Where Temple's bound loses for ¹Σ⁺, ³Σ⁺ and ³Π in BeLiHe⁷⁺ (line, R = 0.5 bohr)

Two electrons move in the continuum around fixed nuclei: Be, Li and He lie on a line in that order, with spacing R, where R = 0.5. In atomic units Ĥ = h₁ + h₂ + 1/r₁₂, with h = −∇²/2 − 4/r_Be − 3/r_Li − 2/r_He. Energies omit the nuclear repulsion, 6/0.5 + 12/0.5 + 8/1 = 44. The point group is C∞v, of whose rotations about the z axis only multiples of 45° are used to sort the states. In each of the sectors ¹Σ⁺ (totally symmetric), ³Σ⁺ and ³Π (transforming like x), the levels are E₀ ≤ E₁ ≤ …, with each multiplet counted once. How is a trial function's residual spread over kinetic energy, and what does weighting it gain?

Bounds are rounded outwards (lower ones and ρ down, upper ones up), and gaps and percentages come from the printed numbers. Gaps, w and w·m are rounded up, and shares of ‖r‖² down.

Certified lower bounds on the levels of h include −17.239 (1σ), −11.640 (2σ), −7.543 (1π), −6.768 (3σ), −5.482 (4σ), −4.568 (2π) and −3.715 (3π). Their sums bound the levels of Ĥ, as the repulsion is positive. Bazley's projection, 1/r₁₂ ≥ (Q r₁₂ Q)⁻¹ with Q spanned by the pairs of 37 orbitals, restores part of it:

sector | some low configurations without repulsion | Bazley's E₀ ≥ | Bazley's E₁ ≥
¹Σ⁺ | (1σ)² −34.478, 1σ 2σ −28.879, 1σ 3σ −24.007 | −32.276 | −26.821
³Σ⁺ | 1σ 2σ −28.879, 1σ 3σ −24.007, 1σ 4σ −22.721 | −27.518 | −22.937
³Π | 1σ 1π −24.782, 1σ 2π −21.807, 1σ 3π −20.954 | −23.550 | −20.926

For a normalized ψ of K symmetrized correlated Gaussians, λ = ⟨Ĥ⟩ is an upper bound and r = (Ĥ − λ)ψ is the residual. If λ < ρ ≤ E₁, then (Ĥ − E₀)(Ĥ − ρ) ≥ 0, which gives Temple's E₀ ≥ λ − ‖r‖²/(ρ − λ). Even with half its kinetic energy, h is certified to stay above −26. So with T the electrons' kinetic energy and any s > 0, Ĥ + c ≥ (T + s)/2 for c = 52 + s/2. Dividing the product by Ĥ + c discounts the residual's short wavelengths, and gives the weighted bound E₀ ≥ λ − μ(ρ + c)/(ρ − λ) for a certified μ ≥ 2⟨r|(T + s)⁻¹|r⟩. Both norms are rounded up far enough to cover the rounding of λ.

Both norms come from m(t) = ⟨r|exp(−tT)|r⟩, in which kinetic energies above about 1/t are damped: ‖r‖² = m(0), and μ must be at least 2∫exp(−st)m(t)dt over t > 0. That integrand is convex, so trapezoids overestimate it, and any μ ≥ Σ w·m will do. The weight w is exp(−st) times the lengths of the intervals beside t, with 2/s for the unbounded one. Each sector's first table has m for several bases, and that sum for the largest, all rounded up. Its second compares some smaller bases' gaps with their error, estimated by the height δ of their λ above the best one.

¹Σ⁺ has ρ = −26.821, s = 10 and c = 57:

t | m, K = 16 | m, K = 64 | m, K = 256 | w | w·m
0 | 49.6 | 10.1 | 1.30 | 1.00×10⁻⁶ | 1.30×10⁻⁶
1×10⁻⁶ | not computed | not computed | 0.0763 | 5.00×10⁻⁶ | 3.82×10⁻⁷
5×10⁻⁶ | not computed | not computed | 0.0242 | 1.90×10⁻⁵ | 4.60×10⁻⁷
2×10⁻⁵ | not computed | 1.12 | 0.00980 | 9.50×10⁻⁵ | 9.31×10⁻⁷
0.0001 | 17.1 | 0.400 | 0.00342 | 0.000480 | 1.65×10⁻⁶
0.0005 | 5.49 | 0.124 | 0.00103 | 0.00190 | 1.96×10⁻⁶
0.002 | 1.94 | 0.0385 | 0.000289 | 0.00932 | 2.70×10⁻⁶
0.01 | 0.397 | 0.00672 | 4.08×10⁻⁵ | 0.0435 | 1.78×10⁻⁶
0.05 | 0.0409 | 0.000716 | 2.64×10⁻⁶ | 0.116 | 3.07×10⁻⁷
0.2 | 0.00387 | 6.92×10⁻⁵ | 2.30×10⁻⁷ | 0.0474 | 1.10×10⁻⁸

The sum is at most 1.15×10⁻⁵. With μ = 1.15×10⁻⁵ and λ = −32.1159626 the gap is 1.15×10⁻⁵·30.179/5.2949626 ≤ 0.0000656, against Temple's 1.30/5.2949626 ≤ 0.246. So E₀ ∈ [−32.1160282, −32.1159626].

K | λ | δ | ‖r‖² | μ | Temple gap/δ | weighted gap/δ
4 | −31.746 | 0.370 | 115 | 0.727 | 63 | 12
8 | −32.009 | 0.107 | 77.9 | 0.236 | 140 | 13
16 | −32.089 | 0.0270 | 49.6 | 0.0640 | 349 | 14
32 | −32.1114 | 0.00456 | 22.4 | 0.0118 | 929 | 15
64 | −32.11545 | 0.000513 | 10.1 | 0.00148 | 3719 | 16

³Σ⁺ has ρ = −22.937, s = 10 and c = 57:

t | m, K = 16 | m, K = 64 | m, K = 256 | w | w·m
0 | 47.9 | 9.14 | 1.36 | 1.00×10⁻⁶ | 1.36×10⁻⁶
1×10⁻⁶ | not computed | not computed | 0.0761 | 5.00×10⁻⁶ | 3.81×10⁻⁷
5×10⁻⁶ | not computed | not computed | 0.0249 | 1.90×10⁻⁵ | 4.74×10⁻⁷
2×10⁻⁵ | not computed | 1.48 | 0.0102 | 9.50×10⁻⁵ | 9.69×10⁻⁷
0.0001 | 19.1 | 0.547 | 0.00365 | 0.000480 | 1.76×10⁻⁶
0.0005 | 8.19 | 0.180 | 0.00125 | 0.00190 | 2.38×10⁻⁶
0.002 | 2.95 | 0.0567 | 0.000458 | 0.00932 | 4.27×10⁻⁶
0.01 | 0.583 | 0.00932 | 8.77×10⁻⁵ | 0.0435 | 3.82×10⁻⁶
0.05 | 0.0594 | 0.000874 | 7.14×10⁻⁶ | 0.116 | 8.29×10⁻⁷
0.2 | 0.00884 | 8.35×10⁻⁵ | 5.45×10⁻⁷ | 0.0474 | 2.59×10⁻⁸

The sum is at most 1.63×10⁻⁵. With μ = 1.64×10⁻⁵ and λ = −27.487633 the gap is 1.64×10⁻⁵·34.063/4.550633 ≤ 0.000123, against Temple's 1.36/4.550633 ≤ 0.299. So E₀ ∈ [−27.487756, −27.487633].

K | λ | δ | ‖r‖² | μ | Temple gap/δ | weighted gap/δ
1 | −25.382 | 2.11 | 138 | 3.09 | 27 | 20
2 | −26.294 | 1.19 | 128 | 1.76 | 32 | 15
4 | −26.933 | 0.555 | 120 | 1.01 | 54 | 16
8 | −27.317 | 0.171 | 82.2 | 0.350 | 110 | 16
16 | −27.448 | 0.0396 | 47.9 | 0.0898 | 268 | 17

³Π has ρ = −20.926, s = 10 and c = 57 (its Gaussians also reach ³Φ, which Bazley's bound puts above −19.199):

t | m, K = 16 | m, K = 64 | m, K = 256 | w | w·m
0 | 25.7 | 6.14 | 1.50 | 5.00×10⁻⁶ | 7.50×10⁻⁶
5×10⁻⁶ | not computed | not computed | 0.0565 | 2.00×10⁻⁵ | 1.13×10⁻⁶
2×10⁻⁵ | not computed | 0.800 | 0.0254 | 9.50×10⁻⁵ | 2.42×10⁻⁶
0.0001 | 8.39 | 0.298 | 0.0108 | 0.000480 | 5.19×10⁻⁶
0.0005 | 2.48 | 0.0896 | 0.00451 | 0.00190 | 8.57×10⁻⁶
0.002 | 0.990 | 0.0319 | 0.00195 | 0.00932 | 1.82×10⁻⁵
0.01 | 0.286 | 0.00718 | 0.000506 | 0.0435 | 2.21×10⁻⁵
0.05 | 0.0386 | 0.000754 | 5.47×10⁻⁵ | 0.116 | 6.35×10⁻⁶
0.2 | 0.00443 | 7.16×10⁻⁵ | 4.27×10⁻⁶ | 0.0474 | 2.03×10⁻⁷

The sum is at most 7.17×10⁻⁵. With μ = 7.17×10⁻⁵ and λ = −23.518487 the gap is 7.17×10⁻⁵·36.074/2.592487 ≤ 0.000998, against Temple's 1.50/2.592487 ≤ 0.579. So E₀ ∈ [−23.519485, −23.518487].

K | λ | δ | ‖r‖² | μ | Temple gap/δ | weighted gap/δ
2 | −22.685 | 0.833 | 78.4 | 1.30 | 54 | 32
4 | −23.210 | 0.308 | 63.1 | 0.499 | 90 | 26
8 | −23.431 | 0.0875 | 45.1 | 0.162 | 206 | 27
16 | −23.500 | 0.0185 | 25.7 | 0.0378 | 540 | 29
32 | −23.5153 | 0.00319 | 11.4 | 0.00698 | 1380 | 30

At most 2.72 m(t) of ‖r‖² can lie at kinetic energies T < 1/t, so the rest lies higher. That share is shown for the largest basis, using a lower bound on its ‖r‖². The table also gives the factors by which the error and the two norms fall as K grows, and the enclosure's width relative to the ionization energy (the ion's ground energy, from a separate trial function, less this level's upper bound: −17.237 + 32.115 = 14.878 for ¹Σ⁺, −17.237 + 27.487 = 10.250 for ³Σ⁺, −17.237 + 23.518 = 6.281 for ³Π).

sector | share of ‖r‖² | K | δ falls by | μ by | ‖r‖² by | width | seconds for the largest basis
¹Σ⁺ | 1 − 2.72·0.0763/1.29 ≥ 83% at T > 1000000 | 16 → 64 | 53 | 43 | 4.9 | 0.00044% | 31
³Σ⁺ | 1 − 2.72·0.0761/1.35 ≥ 84% at T > 1000000 | 4 → 16 | 14 | 11 | 2.5 | 0.0012% | 31
³Π | 1 − 2.72·0.0565/1.48 ≥ 89% at T > 200000 | 8 → 32 | 27 | 23 | 4.0 | 0.016% | 46